Moment hierarchy for the transverse-field Ising ferromagnet on a four-coordinated hexagonal net, h = 3

Spins 1/2 with Pauli matrices X, Y, Z sit on an infinite four-coordinated hexagonal net. Its 3D cell has six sites (A1 to A6), and A2(1,1,1) is A2 shifted by (1,1,1) cells. Each cell's twelve bonds are equivalent, with J = −1: A1–A2, A1–A2(1,1,1), A1–A3, A1–A3(0,1,1), A2–A6, A2–A6(−1,0,−1), A3–A4, A3–A4(1,0,−1), A4–A5, A4–A5(−1,−1,1), A5–A6, A5–A6(0,1,−1).
H = Σ J ZᵢZⱼ − h Σ Xᵢ counts each bond once, with h = 3. Bound the ground-state energy per site, e.

Bounds and proved ranges are rounded outwards (lower ends down, upper ends up), and a tiny safety margin can shift even round values. Gaps and percentages come from the printed numbers.

Let z be the mean of ⟨ZZ⟩ over the bonds and x that of ⟨X⟩ over the sites. Then e = −2z − 3x. Squares give a first bound. Products are symmetrized, so that anticommuting strings cancel, and a string outside H is bounded by ±1.
Call A1 site 0 and A2, A3, A3(0,1,1), A2(1,1,1) sites 1 to 4, with T₁ = Z₀Z₁+Z₀Z₂+Z₀Z₃+Z₀Z₄ and T₂ = X₀. For V = −1.2 + 0.17 T₁ + T₂,
  0 ≤ V² = 1.44 − 0.408 T₁ − 2.4 T₂ + 0.0289 T₁² + 0.34 T₁T₂ + T₂².
On average T₁ = 4z, T₂ = x, T₁² ≤ 16, T₁T₂ = 0 and T₂² = 1, so −1.632 z − 2.4 x ≥ −2.9024.
Multiplying by 1.225 gives e ≥ −3.55544 + R, with the remainder R = −0.0008 z − 0.06 x. Since z ≤ 1 and x ≤ 1, R ≥ −0.0608. So e ≥ −3.6163.

Any state bounds e from above. These repeat a unit along the given cell vectors, perhaps with commuting or disjoint gates on top, so that interval arithmetic can evaluate them on the infinite lattice.
optimized unit | repeated by | e ≤
six unentangled spins | (1,0,0) (0,1,0) (0,0,1) | −3.125 + 10⁻⁶
six spins with 12 commuting gates exp(−iθSᶻSᶻ), one a bond, in local axes | (1,0,0) (0,1,0) (0,0,1) | −3.1802
one 12-site cluster | (1,2,0) (1,0,0) (0,0,1) | −3.1526
one 16-site and one 8-site cluster joined by six 4-site gates | (2,0,0) (0,2,0) (0,0,1) | −3.1747

The matrix ⟨P†Q⟩ over any list of operators is positive semidefinite in every state. A ground state averaged over symmetries keeps its energy, so entries can be equated under translations and 24 point operations, and many vanish or coincide by spin symmetries and time reversal. Optimizing over the remaining entries, or moments, is a semidefinite program, whose dual certificate is verified in interval arithmetic. The list is centred on A1, with 1 included, and reach is the sum of an operator's sites' distances from the centre, in bonds. For example, with A1, A2, A3, A3(0,1,1) as sites 0 to 3, the matrix's real part includes
P \ Q | Z₀ | Z₁ | Z₂ | Z₃ | iY₀
Z₀ | 1 | z | z | z | x
Z₁ | z | 1 | ⟨Z₁Z₂⟩ | ⟨Z₁Z₃⟩ | 0
Z₂ | z | ⟨Z₁Z₂⟩ | 1 | ⟨Z₂Z₃⟩ | 0
Z₃ | z | ⟨Z₁Z₃⟩ | ⟨Z₂Z₃⟩ | 1 | 0
iY₀ | x | 0 | 0 | 0 | 1

rung | operators added (how many) | moments | e ≥ | relative gap to −3.1802 | uncertified z, x | seconds
1 | X, Y, Z to reach 1 (15); H's own bond strings to reach 1 (4) | 16 | −3.3287 | 4.7% | 0.44, 0.82 | <0.1
2 | X, Y, Z to reach 2 (51); H's own bond strings to reach 3 (16) | 140 | −3.2419 | 1.9% | 0.40, 0.81 | <0.1
3 | other Pauli strings on bonds to reach 1 (32) | 224 | −3.2234 | 1.4% | 0.36, 0.84 | <0.1
4 | products of spins two steps apart to reach 2 (162) | 814 | −3.2171 | 1.2% | 0.34, 0.85 | 0.7
5 | three-spin products to reach 2 (162) | 899 | −3.2152 | 1.1% | 0.33, 0.85 | 2
6 | X, Y, Z to reach 3 (153); other Pauli strings on bonds to reach 3 (128) | 4381 | −3.1980 | 0.56% | 0.33, 0.84 | 28
Three-spin products live on connected triples.

Starting from rung 5's −3.2152, each group of operators is either dropped or extended by one shell, and the extensions' gains were used to choose rung 6:
operators | e ≥ if dropped | next reach (how many) | moments | e ≥ if extended
X, Y, Z | −3.2155 | 3 (153) | 3052 | −3.1995
H's own bond strings | −3.2159 | 5 (52) | 1836 | −3.2150
other Pauli strings on bonds | −3.2158 | 3 (128) | 2480 | −3.2134
products of spins two steps apart | −3.2186 | not run | – | –
three-spin products | −3.2171 | not run | – | –
Dropping products of spins two steps apart costs most, 0.0034 or 9.7% of that rung's gap. Of the extensions that were run, that of X, Y, Z gains most, 0.0157 or 45% of that rung's gap. Adding other Pauli strings on bonds gained 0.0185 at first, but only 0.0006 of that is lost by dropping them now.

Rung 6 raises the −3.6163 worked out above to −3.1980, with a separate certificate that isn't printed. So −3.1980 ≤ e ≤ −3.1802, which is 0.0552 to 0.0730 below the unentangled state's −3.125. Quantum Monte Carlo on 1728 sites at temperature 1/10 gives an uncertified −3.1884 ± 0.0008. Minimizing and maximizing a mean under rung 5 and e ≤ −3.1802 bounds it too.
symmetry-averaged mean | rung 6, uncertified | best trial state | proved range
z | 0.332 | 0.348 | 0.157 to 0.527
x | 0.845 | 0.828 | 0.708 to 0.956
ZZ on A1–A4 (2 steps) | 0.254 | not run | 0.029 to 0.499
ZZ on A1–A4(1,0,−1) (2 steps) | 0.253 | not run | 0.028 to 0.499
ZZ on A1–A5 (3 steps) | 0.245 | not run | −0.047 to 0.523
ZZ on A1–A2(1,0,0) (3 steps) | 0.240 | not run | −0.055 to 0.513
ZZ on A1–A4(1,0,0) (4 steps) | 0.240 | not run | not run

At other values of h, rung 5 and a state with commuting gates, its repeating unit and angles chosen afresh for each row, give these bounds, beside the rung's uncertified means:
h | e ≥ | e ≤ | relative gap | z | x | ZZ on A1–A4
0 | −2.0001 | −1.9999 | 0.010% | 1.00 | 0.00 | 1.00
1 | −2.1259 | −2.1256 | 0.014% | 0.94 | 0.25 | 0.94
2 | −2.5173 | −2.5104 | 0.27% | 0.72 | 0.54 | 0.71
4 | −4.1355 | −4.1204 | 0.37% | 0.15 | 0.96 | 0.07
5 | −5.1039 | −5.0976 | 0.12% | 0.11 | 0.98 | 0.03
7 | −7.0725 | −7.0705 | 0.028% | 0.07 | 0.99 | 0.01